Anticommuting sets for a compass model in a field on an infinite decorated chain of four sites per cell

Each site has a spin ½ with Pauli matrices X, Y, Z, and a string is a product of these. H is the sum of h over all shifts of the site numbers by multiples of 4. Enclose the ground-state energy per cell, e₀, for
  (a) h = −3X₁X₂ − Y₁Y₃ − 3X₃X₄ − 3Z₄Z₇ − 2X₁ − X₂ − X₃ − X₄
  (b) h = −3X₁X₂ − 3Y₁Y₃ − 4Z₃Z₄ − 4X₄X₇ − Y₁ − 2Y₂ − Y₃ − Y₄
  (c) h = −Z₁Z₂ − 2X₁X₃ − 2Y₃Y₄ − 4Z₄Z₇ − X₁ − X₂ − X₃ − X₄

Bounds are rounded outwards (lower ones down, upper ones up). Percentages come from the rounded numbers as printed.

(a) Giving each term its own lowest eigenvalue, e₀ ≥ −15. After averaging the state over shifts, a string and its shifts have the same mean. These terms anticommute:
  X₁X₂ with Y₁Y₃
  Y₁Y₃ with X₃X₄, X₁, X₃
  X₃X₄ with Z₄Z₇
  Z₄Z₇ with X₄, Y₅Y₇, X₇X₈, X₇
A sum Σ aP of mutually anticommuting strings squares to Σ a², so it is at least −√(Σ a²). Splitting the terms into such groups,
  −3Z₄Z₇ − Y₅Y₇ − 3X₇X₈ ≥ −√(9 + 1 + 9) = −√19
  −2X₁ − X₂ − 3X₁X₂ − X₃ − X₄ ≥ −8 (term by term)
and e₀ ≥ −8 − √19 ≥ −12.3589.

Putting a = ⟨P⟩ gives Σ⟨P⟩² ≤ 1 on any such set. These inequalities can be added with weights, even where the sets overlap. The weighted sets
  2 × {X₂}
  6 × {X₁X₂, Y₁Y₃}
  4 × {Y₁Y₃, X₁}
  2 × {Z₄Z₇, X₄}
  2 × {Z₄Z₇, Y₅Y₇, X₇}
  7 × {Z₄Z₇, Y₅Y₇, X₇X₈}
add up to 6⟨X₁X₂⟩² + 19⟨Y₁Y₃⟩² + 7⟨X₃X₄⟩² + 11⟨Z₄Z₇⟩² + 4⟨X₁⟩² + 2⟨X₂⟩² + 2⟨X₃⟩² + 2⟨X₄⟩² ≤ 23. By Cauchy–Schwarz, with each squared coupling divided by its coefficient in that sum,
  ⟨h⟩² ≤ 23·(9/6 + 1/19 + 9/7 + 9/11 + 4/4 + 1/2 + 1/2 + 1/2) = 207161/1463,
so e₀ ≥ −11.8996.

For an upper bound, take these blocks side by side (unnormalized, with Z = 1 on ↑), repeated every four sites:
  |↑↑⟩ + |↑↓⟩ + |↓↑⟩ + |↓↓⟩ on sites 1 and 2, with ⟨X₁⟩ = ⟨X₂⟩ = ⟨X₁X₂⟩ = 1, ⟨Y₁⟩ = 0
  3|↑↑⟩ + 2|↑↓⟩ + 2|↓↑⟩ + 3|↓↓⟩ on sites 4 and 7, with ⟨X₄⟩ = ⟨X₇⟩ = 12/13, ⟨Y₇⟩ = 0, ⟨Z₄Z₇⟩ = 5/13
A term's mean is the product of its parts' means in the blocks. This gives ⟨h⟩ = −3 − 3·(12/13)·(12/13) − 3·(5/13) − 2 − 1 − 12/13 − 12/13 = −1953/169 ≤ −11.5562.

Hence −11.8996 ≤ e₀ ≤ −11.5562, a gap of 3.0% of the trial energy's depth below the spectrum's mean (at 0). A ring of 12 sites gives −11.620 (uncertified).

(b) Term by term, e₀ ≥ −19. These terms anticommute:
  X₁X₂ with Y₁Y₃, Y₁, Y₂
  Y₁Y₃ with Z₃Z₄
  Z₃Z₄ with X₄X₇, Y₃, Y₄
  X₄X₇ with Y₄, Y₅Y₇, Z₇Z₈, Y₇
Grouping the terms,
  −3X₁X₂ − 2Y₂ ≥ −√(9 + 4) = −√13
  −4X₄X₇ − 3Y₅Y₇ − 4Z₇Z₈ ≥ −√(16 + 9 + 16) = −√41
  −Y₁ − Y₃ − Y₄ ≥ −3 (term by term)
and e₀ ≥ −3 − √13 − √41 ≥ −13.0087.

The weighted sets
  1 × {X₁X₂, Y₁}
  2 × {X₁X₂, Y₂}
  1 × {Z₃Z₄, X₄X₇, Y₄}
  3 × {X₄X₇, Y₅Y₇, Z₇Z₈}
  1 × {X₄X₇, Z₇Z₈, Y₇}
add up to 3⟨X₁X₂⟩² + 3⟨Y₁Y₃⟩² + 5⟨Z₃Z₄⟩² + 5⟨X₄X₇⟩² + ⟨Y₁⟩² + 2⟨Y₂⟩² + ⟨Y₃⟩² + ⟨Y₄⟩² ≤ 8. By Cauchy–Schwarz,
  ⟨h⟩² ≤ 8·(9/3 + 9/3 + 16/5 + 16/5 + 1 + 4/2 + 1 + 1) = 696/5,
so e₀ ≥ −11.7984.

For an upper bound, start from the uniform mixture with Y₁ = Y₂ = Y₁Y₃ = Y₄ = 1, repeated every four sites. With c = cos θ and s = sin θ, U = exp(iθG/2) has U†PU = cP + i·sPG if P anticommutes with G. Apply U, with all its repeats, in turn for
  G = Z₄X₇, c₁ = 4/5, s₁ = 3/5
  G = X₁Z₂, c₂ = 15/17, s₂ = 8/17
  G = Z₃X₄, c₃ = 15/17, s₃ = −8/17
Only products of the fixed strings have nonzero means in the starting state, so ⟨X₁X₂⟩ = s₂ = 8/17, ⟨Y₁Y₃⟩ = c₁c₂c₃ = 180/289, ⟨Z₃Z₄⟩ = −c₁s₃ = 32/85, ⟨X₄X₇⟩ = s₁c₃ = 9/17, ⟨Y₁⟩ = ⟨Y₂⟩ = c₂ = 15/17, ⟨Y₃⟩ = ⟨Y₄⟩ = c₁c₃ = 12/17. This gives ⟨h⟩ = −3·(8/17) − 3·(180/289) − 4·(32/85) − 4·(9/17) − 15/17 − 2·(15/17) − 12/17 − 12/17 ≤ −10.9626.

Hence −11.7984 ≤ e₀ ≤ −10.9626, a gap of 7.6% of the trial energy's depth below the spectrum's mean (at 0). A ring of 12 sites gives −11.243.

(c) Term by term, e₀ ≥ −13. These terms anticommute:
  Z₁Z₂ with X₁X₃, X₁, X₂
  X₁X₃ with Y₃Y₄
  Y₃Y₄ with Z₄Z₇, X₃, X₄
  Z₄Z₇ with X₄, X₅X₇, Y₇Y₈, X₇
Grouping the terms,
  −X₂ − Z₁Z₂ ≥ −√(1 + 1) = −√2
  −2X₅X₇ − 4Z₄Z₇ − 2Y₇Y₈ ≥ −√(4 + 16 + 4) = −2√6
  −X₁ − X₃ − X₄ ≥ −3 (term by term)
and e₀ ≥ −3 − √2 − 2√6 ≥ −9.3132.

The weighted sets
  3 × {Z₁Z₂, X₁}
  3 × {Z₁Z₂, X₂}
  4 × {Y₃Y₄, Z₄Z₇, X₄}
  8 × {Z₄Z₇, X₅X₇, Y₇Y₈}
  4 × {Z₄Z₇, Y₇Y₈, X₇}
add up to 6⟨Z₁Z₂⟩² + 8⟨X₁X₃⟩² + 16⟨Y₃Y₄⟩² + 16⟨Z₄Z₇⟩² + 3⟨X₁⟩² + 3⟨X₂⟩² + 4⟨X₃⟩² + 4⟨X₄⟩² ≤ 22. By Cauchy–Schwarz,
  ⟨h⟩² ≤ 22·(1/6 + 4/8 + 4/16 + 16/16 + 1/3 + 1/3 + 1/4 + 1/4) = 407/6,
so e₀ ≥ −8.2361.

For an upper bound, start from the state with X₁ = X₂ = X₃ = X₄ = 1, repeated every four sites. Apply U, with all its repeats, in turn for
  G = Y₄Z₇, c₁ = 21/29, s₁ = 20/29
  G = Y₃Z₄, c₂ = 24/25, s₂ = −7/25
  G = Z₁Y₂, c₃ = 24/25, s₃ = 7/25
Then ⟨Z₁Z₂⟩ = s₃ = 7/25, ⟨X₁X₃⟩ = c₁c₂c₃ = 12096/18125, ⟨Y₃Y₄⟩ = −c₁s₂ = 147/725, ⟨Z₄Z₇⟩ = s₁c₂ = 96/145, ⟨X₁⟩ = ⟨X₂⟩ = c₃ = 24/25, ⟨X₃⟩ = ⟨X₄⟩ = c₁c₂ = 504/725. This gives ⟨h⟩ = −7/25 − 2·(12096/18125) − 2·(147/725) − 4·(96/145) − 24/25 − 24/25 − 504/725 − 504/725 ≤ −7.9788.

Hence −8.2361 ≤ e₀ ≤ −7.9788, a gap of 3.2% of the trial energy's depth below the spectrum's mean (at 0). A ring of 12 sites gives −8.071.